Ground-state phase diagram of the Ising model on the checkerboard lattice

The infinite checkerboard lattice consists of the integer points (x, y) with x + y odd, with metric R² = x² + y². Only symmetries that also keep the grid of points with x and y both even count. Each site has a spin σ = ±1, and H = Σ J σᵢσⱼ + Σ Y σᵢσⱼσₖσₗ, counting each pair once, with couplings labelled by symmetry class. Y acts on every image of the 4-site cluster (−1,0), (1,0), (0,1), (1,2) (4 per site).

class | R² | example | pairs per site
1 | 2 | (1,0) to (0,1) | 2
2 | 4 | (−1,0) to (1,0) | 1
2′ | 4 | (0,1) to (2,1) | 1

Bound the ground-state energy per site, E₀, for all real J₁, J₂, J₂′ and Y.

With spatial averages C = ⟨σᵢσⱼ⟩ and U = ⟨σᵢσⱼσₖσₗ⟩, the energy per site is E = 2J₁C₁ + J₂C₂ + J₂′C₂′ + 4YU. An inequality that holds in every state of a small cluster can be averaged over all the cluster's symmetry images. That makes it a linear constraint on these moments in any configuration, periodic or not. Below, a, b, c, … are the values on a cluster's sites, in order, and brackets give the classes of their pairs.

On the right triangle a (1,0), b (0,1), c (2,1) [ab, ac in class 1; bc in 2′], ⟨(b+c−a)²⟩ = 3 − 4C₁ + 2C₂′ ≥ 1, as the sum is odd, so L₁ = 1 − 2C₁ + C₂′ ≥ 0.
On the right triangle a (−1,0), b (1,0), c (0,1) [ac, bc in 1; ab in 2], (a+b−c)² ≥ 1 gives L₂ = 1 − 2C₁ + C₂ ≥ 0.
On the sites of L₁, (a+b+c)² ≥ 1 gives L₃ = 1 + 2C₁ + C₂′ ≥ 0.
On the sites of L₂, (a+b+c)² ≥ 1 gives L₄ = 1 + 2C₁ + C₂ ≥ 0.
On a (−1,0), b (1,0), c (0,1), d (1,2), add these lines, whose means follow the arrows:
  −cd → −C₁
  −ab → −C₂
  abcd → U
Over 2⁴ states the least sum is −1, so L₅ = 1 − C₁ − C₂ + U ≥ 0.
On the sites of L₅, add:
  −ac → −C₁
  −bd → −C₂′
  abcd → U
Over 2⁴ states the least sum is −1, so L₆ = 1 − C₁ − C₂′ + U ≥ 0.
On the sites of L₅, add:
  cd → C₁
  −ab → −C₂
  −abcd → −U
Over 2⁴ states the least sum is −1, so L₇ = 1 + C₁ − C₂ − U ≥ 0.
On the sites of L₅, add:
  ac → C₁
  −bd → −C₂′
  −abcd → −U
Over 2⁴ states the least sum is −1, so L₈ = 1 + C₁ − C₂′ − U ≥ 0.
On the centred square a (0,−1), b (2,−1), c (1,0), d (0,1), e (2,1), add:
  ab + de → 2C₂′
  −(abcd + abce + acde + bcde) → −4U
Over 2⁵ states the least sum is −2, so L₉ = 1 + C₂′ − 2U ≥ 0.
On the sites of L₉, add:
  ab + de → 2C₂′
  abcd + abce + acde + bcde → 4U
Over 2⁵ states the least sum is −2, so L₁₀ = 1 + C₂′ + 2U ≥ 0.
On the sites of L₉, add:
  ad + be → 2C₂
  −(abcd + abce + acde + bcde) → −4U
Over 2⁵ states the least sum is −2, so L₁₁ = 1 + C₂ − 2U ≥ 0.
On the sites of L₉, add:
  ad + be → 2C₂
  abcd + abce + acde + bcde → 4U
Over 2⁵ states the least sum is −2, so L₁₂ = 1 + C₂ + 2U ≥ 0.

These enclose a polytope with 7 vertices. As E is linear, its least value at a vertex bounds E₀ from below.

vertex | k with Lₖ = 0 | C₁ | C₂ | C₂′ | U | E
I | 1, 2, 5, 6, 7, 8, 9, 11 | 1 | 1 | 1 | 1 | 2J₁ + J₂ + J₂′ + 4Y
II | 3, 4, 5, 6, 7, 8, 10, 12 | −1 | 1 | 1 | −1 | J₂ + J₂′ − 2J₁ − 4Y
III | 1, 2, 3, 4, 9, 10, 11, 12 | 0 | −1 | −1 | 0 | −J₂ − J₂′
IV | 1, 2, 5, 6, 10, 12 | 1/2 | 0 | 0 | −1/2 | J₁ − 2Y
V | 1, 3, 5, 7, 9, 10 | 0 | 1 | −1 | 0 | J₂ − J₂′
VI | 2, 4, 6, 8, 11, 12 | 0 | −1 | 1 | 0 | J₂′ − J₂
VII | 3, 4, 7, 8, 9, 11 | −1/2 | 0 | 0 | 1/2 | 2Y − J₁

Periodic structures realize these:
I: σ = +1 everywhere.
II: σ = −1 only where x ≡ 0 mod 2 (2-site cell).
III: σ = −1 only where x − y ≡ 1 mod 4 (4-site √2×√2 cell).
IV: σ = −1 only where x − y ≡ 1, 3 mod 8 (8-site cell).
V: σ = −1 only at (1,0), (3,0), (0,1), (0,3), with periods (4,0), (0,4) (8-site 2×2 cell).
VI: σ = −1 only at (1,0), (0,1), (2,1), (1,2), with periods (4,0), (0,4) (8-site 2×2 cell).
VII: σ = −1 only where 3x + y ≡ 1, 3 mod 8 (8-site cell).

As all 7 are realized, the bound is always exact. A realized vertex is a ground state wherever no adjacent vertex (in brackets) is lower, for example:
V: J₁ + J₂′ + 2Y ≥ 0 (I), J₂′ ≥ J₁ + 2Y (II), J₂ ≤ 0 (III), J₁ + J₂′ ≥ J₂ + 2Y (IV), J₂′ + 2Y ≥ J₁ + J₂ (VII).
VI: J₁ + J₂ + 2Y ≥ 0 (I), J₂ ≥ J₁ + 2Y (II), J₂′ ≤ 0 (III), J₁ + J₂ ≥ J₂′ + 2Y (IV), J₂ + 2Y ≥ J₁ + J₂′ (VII).
VII: 3J₁ + J₂ + J₂′ + 2Y ≥ 0 (I), J₂ + J₂′ ≥ J₁ + 6Y (II), J₁ ≥ J₂ + J₂′ + 2Y (III), J₁ + J₂ ≥ J₂′ + 2Y (V), J₁ + J₂′ ≥ J₂ + 2Y (VI).

The last table starts from the box in which each moment has its own range, and admits the Lₖ by cluster size. It counts the region's vertices and those that a structure realizes. The searches whose results were kept took 0.8 s.

inequalities | vertices | realized | relative volume
none | 16 | 2 | 12.0
up to 3 sites | 10 | 2 | 4.00
up to 4 sites | 12 | 4 | 1.83
up to 5 sites | 7 | 7 | 1.00